BC₃²²⁺ as an irregular planar cluster: a lower bound from the local energy of a combination of Slater functions

An electron moves around these fixed nuclei, with positions (x, y, z) in bohr:
  1: charge 5 at (0.12, 0.31, 0)
  2: charge 6 at (−0.43, 0.22, 0)
  3: charge 6 at (0.56, −0.03, 0)
  4: charge 6 at (−0.2, −0.38, 0)
E is the ground-state energy. In atomic units, without the constant repulsion between the nuclei, H = −∇²/2 + V, where V is the sum over the nuclei of −(charge)/(distance from the nucleus). Write Δ for ∇².
A variational calculation with many Gaussians gives E ≈ −45.92 (computed). The task is to prove a lower bound without a basis set.

Terms that are alike share a coefficient, and are written as sums:
  Σ is over all the nuclei
  Σ_A is over nucleus 1
  Σ_B is over nucleus 2
  Σ_K is over the pair (1, 2), 0.56 apart
  Σ_L is over the pair (1, 3), 0.56 apart
  Σ_M is over the pair (2, 4), 0.64 apart
  Σ_N is over the pair (1, 4), 0.76 apart
  Σ_O is over the pair (3, 4), 0.84 apart
  Σ_T is over the triple (1, 2, 4)
  Σ_U is over the triple (1, 3, 4)
Inside a sum, a, b and d are the electron's distances from the first, second and third nucleus. So |∇a| = 1 and Δa = 2/a, and c = ∇a·∇b is the cosine of the angle between the directions to the two nuclei. Also r² = x² + y² + z².

For a positive function P, which may have cusps but no kink across a surface, the local energy of φ = P is
  W = Hφ/φ = V − ΔP/(2P).
For any state ψ, integration by parts gives ⟨ψ|H − W|ψ⟩ = ∫|∇ψ − ψ∇φ/φ|²/2 ≥ 0, so E ≥ inf W (Barta's inequality). If P is a linear combination of fixed functions, W ≥ a given bound is one linear constraint on the coefficients for each point, so the best bound comes from linear programs, and needs no integrals. Only a few constraints are active. Adding a multiple of f to P changes W at the rate ((V − W)f − Δf/2)/P. The sum of these rates, weighted by the active constraints' Lagrange multipliers, is the rate at which the best bound starts to change, so it gives the coefficient's sign. The exception is an f that outgrows P far away, as a negative coefficient would then make P negative. Limits are for ε → 0⁺. Where W diverges, the constraint is that its leading coefficient is not negative, and the rates are those of that coefficient. The rates use the printed coefficients. Multipliers and optimized values are only computed. The multipliers add up to 1, apart from those where W diverges, and negligible ones are left out. “Proved” means that P > 0 and W ≥ the bound were verified for all configurations by interval arithmetic on boxes, with 1/r as a coordinate far away, and with each pole bounded through its coefficient. Proved bounds are rounded down, and the gaps and their percentages come from the bounds and E as printed.

Far away, W tends to −k²/2 if P falls off as exp(−kr), so the bound can only approach E if k ≤ √(−2E) ≈ 9.58. Start with equal orbitals on all the nuclei, P = Σ(exp(−8.5a)). At a nucleus, W has a pole with coefficient 8.5/P minus the charge. For one nucleus of each kind:
  nucleus 1: P ≈ 1.019, coefficient 3.342
  nucleus 2: P ≈ 1.013, coefficient 2.391
  nucleus 3: P ≈ 1.010, coefficient 2.416
  nucleus 4: P ≈ 1.007, coefficient 2.441
No pole is negative, and E ≥ −68 is proved, which leaves a gap of 22 to the computed E. W is lowest at (−0.11, 0, 0), 0.39 from nuclei 1, 2 and 4, which is constraint (1).

Each new term comes from a scan of simple ones, with exponents and constants sized from the variational calculation. Every candidate in turn is added, with all the coefficients roughly optimized, and is set aside if that fails or makes them very large. One of the rest is picked by how close its bound comes to the computed E, with a penalty for a long formula. The other candidates shown are sampled afterwards, favouring those that gain, but leaving out any that beat it or nearly tie. Pairs of the candidates shown are tried too, though some may be skipped. A pair is kept only if it looks clearly better than those tried that include the term picked and have no tiny coefficient. The search also tries dropping a term that it added earlier. These tries are reported only when they are adopted.

Round 1. About 170 candidates are tried for a term βf, including these:
  f = Σ_L(b² exp(−8.5a)), Δf = Σ_L((6 − 17b²/a + 72.25b² − 34bc) exp(−8.5a)). It outgrows P far away, so β ≥ 0.
  f = Σ_B(exp(−8.5a)/(1 + a)), Δf = Σ_B((−17/(a(1 + a)) + 72.25/(1 + a) − 2/(a(1 + a)²) + 17/(1 + a)² + 2/(1 + a)³) exp(−8.5a)).
  f = Σ_M(a² exp(−8.5b)), Δf = Σ_M((6 − 17a²/b + 72.25a² − 34ac) exp(−8.5b)). It outgrows P far away, so β ≥ 0.
  f = Σ_N((a + b)² exp(−4.25a − 4.25b)), Δf = Σ_N((4(a + b)/a − 8.5(a + b)²/a + 4(a + b)/b − 8.5(a + b)²/b + 4(1 + c) − 34(1 + c)(a + b) + 36.125(1 + c)(a + b)²) exp(−4.25a − 4.25b)). It outgrows P far away, so β ≥ 0.
  f = Σ_O(exp(−4.25a − 8.5b)), Δf = Σ_O((−8.5/a − 17/b + 18.0625(5 + 4c)) exp(−4.25a − 8.5b)).
  f = Σ_N(exp(−7.5a − 7.5b)), Δf = Σ_N((−15/a − 15/b + 112.5(1 + c)) exp(−7.5a − 7.5b)).
  f = Σ_N(exp(−1.7a − 6.8b)), Δf = Σ_N((−3.4/a − 13.6/b + 2.89(17 + 8c)) exp(−1.7a − 6.8b)).
With all the coefficients optimized again:
  f | rate at (1) | best β | bound
  Σ_L(b² exp(−8.5a)) | 1.2 | 0.84 | −66.4
  Σ_B(exp(−8.5a)/(1 + a)) | −1.1 | −0.69 | −66.4
  Σ_M(a² exp(−8.5b)) | −1.7 | no gain (meaning under about 1% of what is left to gain)
  Σ_N((a + b)² exp(−4.25a − 4.25b)) | 4.5 | 12 | −56.8
  Σ_O(exp(−4.25a − 8.5b)) | 0.077 | no gain
  Σ_N(exp(−7.5a − 7.5b)) | 1.3 | 15 | −62.8
  Σ_N(exp(−1.7a − 6.8b)) | 7.2 | 12 | −62.6
Keep Σ_N((a + b)² exp(−4.25a − 4.25b)), so that P = Σ(exp(−8.5a)) + β Σ_N((a + b)² exp(−4.25a − 4.25b)).
With β = 10, E ≥ −57.1 is proved, which leaves a gap of 11.
At the optimum, the active constraint is:
  (1) (−0.257, 0.188, 0), 0.18 from nucleus 2: multiplier 1

Round 2. About 170 candidates are tried for a term γf, including these:
  f = x² exp(−8.5√(0.2 + r²))/(0.2 + r²), Δf = (2/(0.2 + r²) − 59.5x²/((0.2 + r²)√(0.2 + r²)) − 14x²/(0.2 + r²)² + 72.25r²x²/(0.2 + r²)² + 42.5r²x²/((0.2 + r²)²√(0.2 + r²)) + 8r²x²/(0.2 + r²)³) exp(−8.5√(0.2 + r²)).
  f = Σ_K((a − b) exp(−8.5a)), Δf = Σ_K((2/a − 2/b − 34 + 17b/a + 72.25a − 72.25b + 17c) exp(−8.5a)).
  f = Σ_K((b − a) exp(−8.5b)), Δf = Σ_K((−2/a + 2/b − 34 + 17a/b − 72.25a + 72.25b + 17c) exp(−8.5b)).
  f = Σ_K((b² − a²) exp(−15b)), Δf = Σ_K((30a²/b − 90b − 225a² + 60ac + 225b²) exp(−15b)).
  f = Σ_K(exp(−8.5b)/(0.3 + a)), Δf = Σ_K((−17/(b(0.3 + a)) + 72.25/(0.3 + a) − 2/(a(0.3 + a)²) + 17c/(0.3 + a)² + 2/(0.3 + a)³) exp(−8.5b)).
With all the coefficients optimized again:
  f | rate at (1) | best γ | bound
  x² exp(−8.5√(0.2 + r²))/(0.2 + r²) | 0.12 | 18 | −55.4
  Σ_K((a − b) exp(−8.5a)) | 1.2 | 0.90 | −56.0
  Σ_K((b − a) exp(−8.5b)) | 6.3 | 0.40 | −55.9
  Σ_K((b² − a²) exp(−15b)) | 3.4 | 0.41 | −55.8
  Σ_K(exp(−8.5b)/(0.3 + a)) | 13 | 0.14 | −55.8
Keep x² exp(−8.5√(0.2 + r²))/(0.2 + r²), so that P = Σ(exp(−8.5a)) + β Σ_N((a + b)² exp(−4.25a − 4.25b)) + γx² exp(−8.5√(0.2 + r²))/(0.2 + r²).
With γ = 20 and β = 14, E ≥ −55.6 is proved, which leaves a gap of 9.7.
At the optimum, the active constraints are:
  (1) (−0.27, 0.227, 0), 0.16 from nucleus 2: multiplier 0.78
  (2) (−0.01, 0.11, 0), 0.24 from nucleus 1: multiplier 0.22

Round 3. About 170 candidates are tried for a term δf, including these:
  f = Σ_O((a² − b²) exp(−15a)), Δf = Σ_O((−90a + 30b²/a + 225a² − 225b² + 60bc) exp(−15a)).
  f = Σ_K(exp(−7.5a − 7.5b)), Δf = Σ_K((−15/a − 15/b + 112.5(1 + c)) exp(−7.5a − 7.5b)).
  f = Σ_O(ab exp(−4.25a − 4.25b)), Δf = Σ_O((2a/b + 2b/a − 8.5a(2 + c) − 8.5b(2 + c) + 2c + 36.125ab(1 + c)) exp(−4.25a − 4.25b)).
  f = r² exp(−8.5√(0.2 + r²)), Δf = (6 + 72.25r⁴/(0.2 + r²) + 8.5r⁴/((0.2 + r²)√(0.2 + r²)) − 59.5r²/√(0.2 + r²)) exp(−8.5√(0.2 + r²)).
  f = Σ_L((b − a) exp(−8.5b)), Δf = Σ_L((−2/a + 2/b − 34 + 17a/b − 72.25a + 72.25b + 17c) exp(−8.5b)).
  f = Σ_T(exp(−2.9a − 2.9b − 2.9d)).
  f = Σ_A(a² exp(−8.5a)), Δf = Σ_A((6 − 51a + 72.25a²) exp(−8.5a)).
With all the coefficients optimized again:
  f | rates at (1), (2) | weighted sum | best δ | bound
  Σ_O((a² − b²) exp(−15a)) | −0.000091, 0.0042 | 0.00085 | no gain
  Σ_K(exp(−7.5a − 7.5b)) | 1.5, 0.12 | 1.2 | 2.8 | −54.2
  Σ_O(ab exp(−4.25a − 4.25b)) | −0.024, 0.033 | −0.011 | no gain
  r² exp(−8.5√(0.2 + r²)) | 0.00024, −0.091 | −0.020 | −38 | −54.9
  Σ_L((b − a) exp(−8.5b)) | −0.018, 0.0046 | −0.013 | no gain
  Σ_T(exp(−2.9a − 2.9b − 2.9d)) | 1.0, 1.3 | 1.1 | 14 | −53.2
  Σ_A(a² exp(−8.5a)) | −0.024, 0.26 | 0.038 | 11 | −55.0
Keep Σ_T(exp(−2.9a − 2.9b − 2.9d)), so that P = Σ(exp(−8.5a)) + β Σ_N((a + b)² exp(−4.25a − 4.25b)) + γx² exp(−8.5√(0.2 + r²))/(0.2 + r²) + δ Σ_T(exp(−2.9a − 2.9b − 2.9d)).
With δ = 10, γ = 40 and β = 7, E ≥ −53.5 is proved, which leaves a gap of 7.6.

Round 4. So far k = 8.5. Try other values in P = Σ(exp(−ka)) + β Σ_N((a + b)² exp(−0.5ka − 0.5kb)) + γx² exp(−k√(0.2 + r²))/(0.2 + r²) + δ Σ_T(exp(−ka/3 − kb/3 − kd/3)), with k/3 rounded up to two digits, optimizing the coefficients for each:
  k = 6.8: −53.4
  k = 7.6: −52.5
  k = 8.3: −53.0
  k = 8.5: −53.2
  k = 9: −54.1
  k = 9.5: −55.2
Keep k = 7.6, so that P = Σ(exp(−7.6a)) + β Σ_N((a + b)² exp(−3.8a − 3.8b)) + γx² exp(−7.6√(0.2 + r²))/(0.2 + r²) + δ Σ_T(exp(−2.6a − 2.6b − 2.6d)).
With δ = 5, γ = 14 and β = 4, E ≥ −52.8 is proved, which leaves a gap of 6.9.
At the optimum, the active constraints are:
  (1) (0.41, 0.11, 0), 0.21 from nucleus 3: multiplier 0.67
  (2) (0.03, −0.05, 0), 0.37 from nucleus 1: multiplier 0.25
  (3) (−0.39, 0.2, 0), 0.045 from nucleus 2: multiplier 0.08

Round 5. About 160 candidates are tried for a term ηf, including these:
  f = Σ_B(a² exp(−15a)), Δf = Σ_B((6 − 90a + 225a²) exp(−15a)).
  f = Σ_U(exp(−2.6a − 2.6b − 2.6d)).
  f = Σ_L(exp(−3.8a − 3.8b)/(a + b)), Δf = Σ_L((−7.6/(a(a + b)) − 7.6/(b(a + b)) + 28.88(1 + c)/(a + b) − 2/(a(a + b)²) − 2/(b(a + b)²) + 15.2(1 + c)/(a + b)² + 4(1 + c)/(a + b)³) exp(−3.8a − 3.8b)).
  f = Σ_K(exp(−1.52a − 6.08b)), Δf = Σ_K((−3.04/a − 12.16/b + 2.3104(17 + 8c)) exp(−1.52a − 6.08b)).
  f = r² exp(−7.6√(0.2 + r²)), Δf = (6 + 57.76r⁴/(0.2 + r²) + 7.6r⁴/((0.2 + r²)√(0.2 + r²)) − 53.2r²/√(0.2 + r²)) exp(−7.6√(0.2 + r²)).
  f = Σ_O((b² − a²) exp(−15b)), Δf = Σ_O((30a²/b − 90b − 225a² + 60ac + 225b²) exp(−15b)).
With all the coefficients optimized again:
  f | rates at (1), (2), (3) | weighted sum | best η | bound
  Σ_B(a² exp(−15a)) | −0.00034, −0.0081, −0.67 | −0.056 | −15 | −52.4
  Σ_U(exp(−2.6a − 2.6b − 2.6d)) | 0.93, 1.4, −0.44 | 0.94 | 4.2 | −49.9
  Σ_L(exp(−3.8a − 3.8b)/(a + b)) | 18, −0.69, −0.27 | 12 | 0.51 | −50.3
  Σ_K(exp(−1.52a − 6.08b)) | −0.17, −0.26, 6.1 | 0.31 | no gain
  r² exp(−7.6√(0.2 + r²)) | 0.016, −0.21, −0.15 | −0.054 | −12 | −52.0
  Σ_O((b² − a²) exp(−15b)) | −0.00059, 0.17, 0.011 | 0.043 | no gain
Keep Σ_U(exp(−2.6a − 2.6b − 2.6d)), so that P = Σ(exp(−7.6a)) + β Σ_N((a + b)² exp(−3.8a − 3.8b)) + γx² exp(−7.6√(0.2 + r²))/(0.2 + r²) + δ Σ_T(exp(−2.6a − 2.6b − 2.6d)) + η Σ_U(exp(−2.6a − 2.6b − 2.6d)).
With η = 4, δ = 6, γ = 11.6 and β = 0, E ≥ −50 is proved, which leaves a gap of 4.1.

Round 6. The term Σ_N((a + b)² exp(−3.8a − 3.8b)) now adds little, as the others alone can reach −49.9.
Drop it, so that P = Σ(exp(−7.6a)) + γx² exp(−7.6√(0.2 + r²))/(0.2 + r²) + δ Σ_T(exp(−2.6a − 2.6b − 2.6d)) + η Σ_U(exp(−2.6a − 2.6b − 2.6d)).
With η = 4, δ = 6 and γ = 12, E ≥ −50.1 is proved, which leaves a gap of 4.2.
At the optimum, the active constraints are:
  (1) (−0.332, 0.235, 0), 0.099 from nucleus 2: multiplier 0.44
  (2) (−0.14, 0.39, 0), 0.27 from nucleus 1: multiplier 0.28
  (3) (0.42, 0.19, 0), 0.26 from nucleus 3: multiplier 0.28

Round 7. About 160 candidates are tried for a term βf, including these:
  f = Σ_K(exp(−7.6a − 3.8b)), Δf = Σ_K((−15.2/a − 7.6/b + 14.44(5 + 4c)) exp(−7.6a − 3.8b)).
  f = Σ_O(ab exp(−7.5a − 7.5b)), Δf = Σ_O((2a/b + 2b/a − 15a(2 + c) − 15b(2 + c) + 2c + 112.5ab(1 + c)) exp(−7.5a − 7.5b)).
  f = Σ_L(exp(−1.52a − 6.08b)), Δf = Σ_L((−3.04/a − 12.16/b + 2.3104(17 + 8c)) exp(−1.52a − 6.08b)).
  f = Σ_K(exp(−1.52a − 6.08b)).
With all the coefficients optimized again:
  f | rates at (1), (2), (3) | weighted sum | best β | bound
  Σ_K(exp(−7.6a − 3.8b)) | 0.26, 1.8, −0.33 | 0.53 | 1.1 | −49.6
  Σ_O(ab exp(−7.5a − 7.5b)) | −0.00044, −0.00041, −0.00055 | −0.00046 | −100 | −49.9
  Σ_L(exp(−1.52a − 6.08b)) | −0.11, −0.19, 4.2 | 1.1 | 1.5 | −49.5
  Σ_K(exp(−1.52a − 6.08b)) | 5.4, 1.8, −0.17 | 2.8 | 0.63 | −49.0
Keep Σ_K(exp(−1.52a − 6.08b)), so that P = Σ(exp(−7.6a)) + γx² exp(−7.6√(0.2 + r²))/(0.2 + r²) + δ Σ_T(exp(−2.6a − 2.6b − 2.6d)) + η Σ_U(exp(−2.6a − 2.6b − 2.6d)) + β Σ_K(exp(−1.52a − 6.08b)).
With β = 0.6, η = 10, δ = 7 and γ = −4, E ≥ −49.1 is proved, which leaves a gap of 3.2.

Round 8. The term x² exp(−7.6√(0.2 + r²))/(0.2 + r²) now adds little, as the others alone can reach −49.0.
Drop it, so that P = Σ(exp(−7.6a)) + δ Σ_T(exp(−2.6a − 2.6b − 2.6d)) + η Σ_U(exp(−2.6a − 2.6b − 2.6d)) + β Σ_K(exp(−1.52a − 6.08b)).
With β = 0.7, η = 9 and δ = 7, E ≥ −49.1 is proved, which leaves a gap of 3.2.

Round 9. About 160 candidates are tried for a term γf, including these:
  f = Σ_L((a − b)² exp(−3.8a − 3.8b)), Δf = Σ_L((4(a − b)/a − 7.6(a − b)²/a − 4(a − b)/b − 7.6(a − b)²/b + 4(1 − c) + 28.88(1 + c)(a − b)²) exp(−3.8a − 3.8b)).
  f = Σ_K(exp(−6.08a − 1.52b)), Δf = Σ_K((−12.16/a − 3.04/b + 2.3104(17 + 8c)) exp(−6.08a − 1.52b)).
  f = Σ_T((a + b + d) exp(−2.6a − 2.6b − 2.6d)).
  f = Σ_L(ab exp(−7.5a − 7.5b)), Δf = Σ_L((2a/b + 2b/a − 15a(2 + c) − 15b(2 + c) + 2c + 112.5ab(1 + c)) exp(−7.5a − 7.5b)).
  f = Σ_O((a + b)² exp(−3.8a − 3.8b)), Δf = Σ_O((4(a + b)/a − 7.6(a + b)²/a + 4(a + b)/b − 7.6(a + b)²/b + 4(1 + c) − 30.4(1 + c)(a + b) + 28.88(1 + c)(a + b)²) exp(−3.8a − 3.8b)). It outgrows P far away, so γ ≥ 0.
  f = Σ_M(exp(−7.6a − 3.8b)), Δf = Σ_M((−15.2/a − 7.6/b + 14.44(5 + 4c)) exp(−7.6a − 3.8b)).
With all the coefficients optimized again:
  f | best γ | bound
  Σ_L((a − b)² exp(−3.8a − 3.8b)) | −2.9 | −48.7
  Σ_K(exp(−6.08a − 1.52b)) | 0.11 | −48.9
  Σ_T((a + b + d) exp(−2.6a − 2.6b − 2.6d)) | no gain
  Σ_L(ab exp(−7.5a − 7.5b)) | 68 | −48.3
  Σ_O((a + b)² exp(−3.8a − 3.8b)) | no gain
  Σ_M(exp(−7.6a − 3.8b)) | no gain
Keep Σ_L(ab exp(−7.5a − 7.5b)), so that P = Σ(exp(−7.6a)) + δ Σ_T(exp(−2.6a − 2.6b − 2.6d)) + η Σ_U(exp(−2.6a − 2.6b − 2.6d)) + β Σ_K(exp(−1.52a − 6.08b)) + γ Σ_L(ab exp(−7.5a − 7.5b)).
With γ = 70, β = 1, η = 3 and δ = 6.7, E ≥ −48.4 is proved, which leaves a gap of 2.5.

So far, P = Σ(exp(−7.6a)) + 6.7 Σ_T(exp(−2.6a − 2.6b − 2.6d)) + 3 Σ_U(exp(−2.6a − 2.6b − 2.6d)) + Σ_K(exp(−1.52a − 6.08b)) + 70 Σ_L(ab exp(−7.5a − 7.5b))
gives E ≥ −48.4. The gap is 5.4% of the binding energy, −E.

The search went further. Those steps are left out, as each gained little or was not proved, but they did lead to a better bound. The best one proved is E ≥ −48.1, which leaves a gap of 2.2, and comes from
  P = Σ(exp(−7.6a)) + 6 Σ_T(exp(−2.6a − 2.6b − 2.6d)) + 3 Σ_U(exp(−2.6a − 2.6b − 2.6d)) + 0.3 Σ_K(exp(−1.52a − 6.08b)) + 70 Σ_L(ab exp(−7.5a − 7.5b)) + 20 Σ_K(ab exp(−7.5a − 7.5b)).